Handy–Bessis bounds for the well x⁸ − x⁷ + 10x⁶ + 0.1x

A particle on the whole line has H = ½p² + V, with V = x⁸ − x⁷ + 10x⁶ + 0.1x and ħ = m = 1. Bound the lowest level, E₀.

Bounds, including derived ones, are rounded outwards (lower ones down, upper ones up). Widths come from the printed numbers.

The lowest state has no node, so μₜ = ∫xᵗψ dx are the moments of a positive measure. For a test function h, (H − E)h = R with
  R = −0.5h″ + (x⁸ − x⁷ + 10x⁶ + 0.1x − E)h.
At E = E₀, ∫Rψ dx = 0. Taking h = xᵗ gives
  μₜ₊₈ − μₜ₊₇ + 10μₜ₊₆ + 0.1μₜ₊₁ − Eμₜ − 0.5t(t − 1)μₜ₋₂ = 0
With μ₀ = 1, in terms of E, μ₁, μ₂, μ₃, μ₄, μ₆ and μ₇,
  μ₈ = E − 0.1μ₁ − 10μ₆ + μ₇
  μ₉ = E − 0.1μ₁ + Eμ₁ − 0.1μ₂ − 10μ₆ − 9μ₇
  μ₁₀ = 1 − 9E + 0.9μ₁ + Eμ₁ − 0.1μ₂ + Eμ₂ − 0.1μ₃ + 90μ₆ − 19μ₇
  μ₁₁ = 1 − 19E + 4.9μ₁ − 9Eμ₁ + 0.9μ₂ + Eμ₂ − 0.1μ₃ + Eμ₃ − 0.1μ₄ + 190μ₆ + 71μ₇

Their Hankel matrix must be positive. For instance,
  μ₆μ₈ − μ₇² = Eμ₆ − 0.1μ₁μ₆ − 10μ₆² + μ₆μ₇ − μ₇² ≥ 0
Where that fails, some h has R > 0, which the integral above forbids at E₀. At E = 0.9,
  h = x⁴ − 3x² + 2.5
  h″ = 12x² − 6
  R = x¹² − x¹¹ + 7x¹⁰ + 3x⁹ − 27.5x⁸ − 2.5x⁷ + 25x⁶ + 0.1x⁵ − 0.9x⁴ − 0.3x³ − 3.3x² + 0.25x + 0.75
R is positive, with minimum 0.076 at x ≈ −0.526. As h > 0 too, the local energy E + R/h exceeds E, and E₀ > 0.9 (Barta).
At E = 1.6,
  h = x⁶ − 7x⁴ + 17x² − 10.8
  h″ = 30x⁴ − 84x² + 34
  R = x¹⁴ − x¹³ + 3x¹² + 7x¹¹ − 53x¹⁰ − 17x⁹ + 159.2x⁸ + 10.9x⁷ − 109.6x⁶ − 0.7x⁵ − 3.8x⁴ + 1.7x³ + 14.8x² − 1.08x + 0.28
R is positive, with minimum 0.26 at x ≈ 0.0363. Here h changes sign at x ≈ ±0.984. Kept only where h < 0, so that hR < 0, the test function is a trial state of energy below E, so E₀ < 1.6.
The table has the best bounds found as more moments are used, each with an exactly checked h. Diagonalization guides the search for E. The interval's width is relative to the first excitation energy, E₁ − E₀ ≈ 3.44.

moments up to | matrix size | E₀ | width | seconds
x⁸ | 5 | ≥ −0.1 | — | 0.02
x¹⁰ | 6 | ≥ −0.1 | — | 0.03
x¹² | 7 | ≥ 1.01 | — | 0.03
x¹⁴ | 8 | [1.09, 1.48] | 0.11 | 0.05
x¹⁶ | 9 | [1.09, 1.268] | 0.052 | 0.06
x²⁰ | 11 | [1.216, 1.267] | 0.015 | 0.09
x²⁴ | 13 | [1.2278, 1.2321] | 0.0013 | 0.1
x²⁸ | 15 | [1.22980, 1.23041] | 1.8×10⁻⁴ | 0.2
x³² | 17 | [1.230215, 1.23035] | 3.9×10⁻⁵ | 0.2
x⁴⁰ | 21 | [1.2302408, 1.2302422] | 4.1×10⁻⁷ | 0.4

Any positive factor may multiply both the measure and the test function, which changes the recursion. With moments up to x¹⁴, and factors scaled to the diagonalized state's size:

factor | E₀ | width
exp(−0.7x²) | [1.16, 1.59] | 0.13
exp(−2x²) | [1.01, 1.31] | 0.087
exp(−4x²) | [1.16, 1.51] | 0.10
exp(−x⁴) | [0.97, 1.34] | 0.11
exp(−2x⁴) | ≤ 1.56 | —
exp(−6x⁴) | ≤ 2.0 | —

With the factor exp(−2x²),
  R = −0.5h″ + 4xh′ + (x⁸ − x⁷ + 10x⁶ − 8x² + 0.1x + 2 − E)h
  μₜ₊₈ − μₜ₊₇ + 10μₜ₊₆ − 8μₜ₊₂ + 0.1μₜ₊₁ + [2(2t + 1) − E]μₜ − 0.5t(t − 1)μₜ₋₂ = 0
At E = 1.2,
  h = x⁸ − 0.1x⁷ − 2.5x⁶ + 0.2x⁵ − 0.2x⁴ + 1.9x² − 0.03x + 2.44
  h′ = 8x⁷ − 0.7x⁶ − 15x⁵ + x⁴ − 0.8x³ + 3.8x − 0.03
  h″ = 56x⁶ − 4.2x⁵ − 75x⁴ + 4x³ − 2.4x² + 3.8
  R = x¹⁶ − 1.1x¹⁵ + 7.6x¹⁴ + 1.7x¹³ − 25.4x¹² + 2.2x¹¹ − 8.1x¹⁰ − 1.03x⁹ + 74.26x⁸ − 7.47x⁷ − 63.98x⁶ + 6.24x⁵ + 18.94x⁴ − 1.57x³ − 1.603x² + 0.1x + 0.052
R is positive, with minimum 0.0036 at x ≈ −0.224. Also h > 0, so E₀ > 1.2.
At E = 1.34,
  h = x⁶ + x⁴ − 0.1x³ − 1.5x² − 2.1
  h′ = 6x⁵ + 4x³ − 0.3x² − 3x
  h″ = 30x⁴ + 12x² − 0.6x − 3
  R = x¹⁴ − x¹³ + 11x¹² − 1.1x¹¹ + 8.6x¹⁰ + 0.5x⁹ − 25.1x⁸ + 2.2x⁷ − 4.34x⁶ + 0.9x⁵ + 13.65x⁴ − 1.416x³ − 2.19x² + 0.09x + 0.114
R is positive, with minimum 0.012 at x ≈ 0.326. Here h changes sign at x ≈ −1.14 and 1.16, so E₀ < 1.34.

moments up to | E₀ with this factor | width | seconds
x⁸ | ≥ −0.8 | — | 0.01
x¹⁰ | [0.97, 2.6] | 0.47 | 0.02
x¹² | [0.97, 1.43] | 0.13 | 0.02
x¹⁴ | [1.01, 1.31] | 0.087 | 0.03
x¹⁶ | [1.208, 1.31] | 0.030 | 0.04
x²⁰ | [1.219, 1.2322] | 0.0038 | 0.06
x²⁴ | [1.23003, 1.2318] | 5.1×10⁻⁴ | 0.09
x²⁸ | [1.23005, 1.230279] | 6.7×10⁻⁵ | 0.1
x³² | [1.230234, 1.230261] | 7.8×10⁻⁶ | 0.2
x⁴⁰ | [1.23024130, 1.23024158] | 8.1×10⁻⁸ | 0.4

E₀ is concave in the coefficient of x in V, with slope ⟨x⟩. The same method gives E₀ ≥ 1.2301443 at 0.07 and E₀ ≥ 1.2302638 at 0.13. The chords to E₀ ≤ 1.23024158 at 0.1 put ⟨x⟩ in [0.0007, 0.0033], and diagonalization gives 0.0020.

Perturbation theory about the oscillator 8x², whose lowest state is exp(−2x²), multiplies that state by 1 + h₁ + h₂ + …, with
  h₁ = (−224x + 97685x² + 4480x³ − 60900x⁴ + 5376x⁵ − 64960x⁶ + 5120x⁷ − 4480x⁸)/143360
Its partial sums, of the terms as rounded, compare with the best bounds on E₀ as follows.

order | energy term | sum | (sum − nearer bound)/(E₁ − E₀)
0 and 1 | 5401/4096 ≈ 1.3186 | 1.3186 | 0.026
2 | ≈ −0.2031 | 1.1155 | −0.033
3 | ≈ 0.9724 | 2.0879 | 0.25
4 | ≈ −11.7502 | −9.6623 | −3.2
5 | ≈ 238.0993 | 228.4370 | 66

Let E* be the lowest level for V = x⁸ − 0.5x⁷ + 10x⁶ + 0.1x. With test functions exp(−2x²) h,
  R = −0.5h″ + 4xh′ + (x⁸ − 0.5x⁷ + 10x⁶ − 8x² + 0.1x + 2 − E)h
  μₜ₊₈ − 0.5μₜ₊₇ + 10μₜ₊₆ − 8μₜ₊₂ + 0.1μₜ₊₁ + [2(2t + 1) − E]μₜ − 0.5t(t − 1)μₜ₋₂ = 0
  μ₈ = −2 + E − 0.1μ₁ + 8μ₂ − 10μ₆ + 0.5μ₇
  μ₉ = −1 + 0.5E − 6.05μ₁ + Eμ₁ + 3.9μ₂ + 8μ₃ − 5μ₆ − 9.75μ₇
  μ₁₀ = 20.5 − 9.75E − 2.025μ₁ + 0.5Eμ₁ − 88.05μ₂ + Eμ₂ + 3.9μ₃ + 8μ₄ + 97.5μ₆ − 9.875μ₇
At E = 0.9,
  h = x⁶ + 100x² + 96
  h′ = 6x⁵ + 200x
  h″ = 30x⁴ + 200
  R = x¹⁴ − 0.5x¹³ + 10x¹² + 100x¹⁰ − 50x⁹ + 1088x⁸ − 47.9x⁷ + 985.1x⁶ − 815x⁴ + 10x³ + 142x² + 9.6x + 5.6
R is positive, with minimum 4.1 at x ≈ −0.522. Also h > 0, so E* > 0.9.
At E = 1.5,
  h = x⁴ − 0.8x² − 1.1
  h′ = 4x³ − 1.6x
  h″ = 12x² − 1.6
  R = x¹² − 0.5x¹¹ + 9.2x¹⁰ + 0.4x⁹ − 9.1x⁸ + 0.55x⁷ − 19x⁶ + 0.1x⁵ + 22.9x⁴ − 0.08x³ − 4x² − 0.11x + 0.25
R is positive, with minimum 0.022 at x ≈ 0.326. Here h changes sign at x ≈ ±1.23, so E* < 1.5.
Moments up to x⁴⁰ put E* in [1.23062448, 1.23062474], and E* − E₀ in [0.00038290, 0.00038344].